One qubit and two modes with rotating-wave and tilted coupling

With Pauli matrices X, Y, Z and untruncated oscillators a and b, in units of a's quantum,
H = 0.25Z + a†a + 2b†b + [(0.8X − 0.8iY)a† + h.c.] + (0.5X + 0.25Z)(b + b†).
Bound the ground energy E from below, by sums of squares and by constraints on the ground state's moments.

Bounds are rounded outwards (lower ones down, upper ones up). Gaps and percentages come from the printed numbers, unless stated otherwise.

H is real. A Ritz state with up to 8 quanta gives E ≤ −1.21631707, which is S ≈ 0.966 below the uncoupled level at −0.250. Dropping the squares A†A with A = 0.8X − 0.8iY + a and 2A†A with A = 0.25X + 0.125Z + b leaves −1.43625 − 1.03Z, so E ≥ −2.4663, a gap of 1.3 S.

Any other squares A†A may be dropped too, if what remains acts on the qubit alone. Letting A combine a, a†, b, b† and qubit operators of the same symmetry gives −1.6924, closing 62% of that gap. Further terms in A, the best pair first, with the runners-up in brackets:
Za and Za†: −1.2477, 97% closed (in their place, the pair with Zb would reach about −1.6370 and that with Xb −1.6735).
iYb and iYb†: −1.2305, 99% closed (in their place, the pair with Xb would reach about −1.2388 and that with Zb −1.2436).
Zb and Zb†: −1.2256, 99% closed (in their place, the pair with Xa would reach about −1.2304 and that with iYa −1.2304).

Pruned and rounded, such a certificate is H = R + Σ Qᵢⱼvᵢ†vⱼ, with Q positive semidefinite and given by its lower triangle:
v = (X, iY, a, a†, b, Za, Za†, iYb),
Q = [0.56; 0.04, 0.4; 0.21, −0.21, 0.33; 0.19, 0.19, 0, 0.17; 0.5, 0, 0, 0, 1.6; −0.21, 0.21, −0.16, 0, 0, 0.33; 0.19, 0.19, 0, 0.16, 0, 0, 0.17; −0.25, 0, 0, 0, −0.8, 0, 0, 0.4].
Expanding reproduces H's terms with oscillators, here up to adjoints:
Xa: 0.21 + 0.19 + 0.21 + 0.19 = 0.8
iYa: 0.21 + 0.19 + 0.21 + 0.19 = 0.8
Xb: 0.5
Zb: 0.25
a†a: 0.33 + 0.17 + 0.33 + 0.17 = 1
b†b: 1.6 + 0.4 = 2
Za†a: −2·0.16 + 2·0.16 = 0
What remains is R = −1.3 + 0.01Z, whose lowest eigenvalue gives E ≥ −1.31. This short version closes 93% of the first gap.

Allowing every A that is linear in the oscillators is the same as minimizing ⟨H⟩ over moments of degree 2 with all ⟨A†A⟩ ≥ 0, and gives −1.2254. An eigenstate also has ⟨[H, O]⟩ = 0, which that optimum violates. Of the most violated cases, these four gain most, with shares from unrounded bounds:
[H, Xb] = −0.5 + 0.25iY − 2Xb + 0.5iYb + 1.6(Zab − Za†b) + 0.5i(Yb² + Yb†b) has the mean 0.088. Imposed alone, it closes 20% of what is left.
[H, iYb] = 0.25X − 0.5Z + 0.5Xb − 2iYb − 1.6(Zab + Za†b) + 0.5(Xb² + Xb†b) − Zb² − Zb†b has the mean −0.086. Imposed alone, it closes 13% of what is left.
[H, Xa] = −0.8 − 0.8Z − Xa + 0.5iYa + 1.6(Za² − Za†a) + 0.5i(Yab + Yb†a) has the mean 0.080. Imposed alone, it closes 7.6% of what is left.
[H, iYa] = −0.8 − 0.8Z + 0.5Xa − iYa − 1.6(Za² + Za†a) + 0.5(Xab + Xb†a) − Zab − Zb†a has the mean −0.069. Imposed alone, it closes 4.8% of what is left.
A ground state has ⟨O†[H, O]⟩ ≥ 0 as well, since O cannot lower its energy. The cases that limit the fourth moments are
O = a²: ⟨1.6Xa†²a − 1.6iYa†²a + 2a†²a²⟩ ≤ 0.
O = ab: ⟨0.5Xa†b†a + 0.25Za†b†a + 0.8Xa†b†b − 0.8iYa†b†b + 3a†b†ab⟩ ≤ 0.
O = b²: ⟨Xb†²b + 0.5Zb†²b + 4b†²b²⟩ ≤ 0.

In the table O runs over the products whose commutator fits the degree, and ⟨Oᵢ†[H, Oⱼ]⟩ is a positive matrix.
constraints | moments | lower bound | gap/S | time
degree 2: squares | 32 | −1.2254 | 0.0094 | 10 ms
and [H, O] | 32 | −1.2219 | 0.0058 | 20 ms
and O†[H, O] | 32 | −1.2219 | 0.0058 | 20 ms
degree 4: squares alone | 145 | −1.2254 | 0.0094 | 90 ms
and O†[H, O] for O = a², ab, b² | 145 | −1.216350 | 3.4e-5 | 70 ms
and [H, O] | 145 | −1.216335 | 1.9e-5 | 80 ms
and O†[H, O] | 145 | −1.21631711 | 4.1e-8 | 0.2 s
Squares of degree 4 alone gain nothing, as their quartic terms cannot cancel. The solver's residuals are bounded with the ground state's ‖aᵏψ‖ ≤ 1.6ᵏ and ‖bᵏψ‖ ≤ 0.375ᵏ, which follow from taking those powers for O. Maximizing ⟨H⟩ under the last row's constraints gives E ≤ −1.21621 with no trial state.

With ⟨H⟩ held below the Ritz bound, the sixth row encloses these moments of the equal mixture of ground states:
moment | first row's optimum (uncertified) | proved
⟨Z⟩ | 0.142 | [0.1453, 0.1454]
⟨Xa⟩ | −0.544 | [−0.5114, −0.5111]
⟨iYa⟩ | −0.438 | [−0.4554, −0.4552]
⟨Xb⟩ | −0.193 | [−0.1721, −0.1719]
⟨Zb⟩ | −0.055 | [−0.0532, −0.0531]
⟨a²⟩ | 0.085 | [0.0446, 0.0449]
⟨a†a⟩ | 0.447 | [0.4222, 0.4224]
⟨b†b⟩ | 0.042 | [0.0350, 0.0351]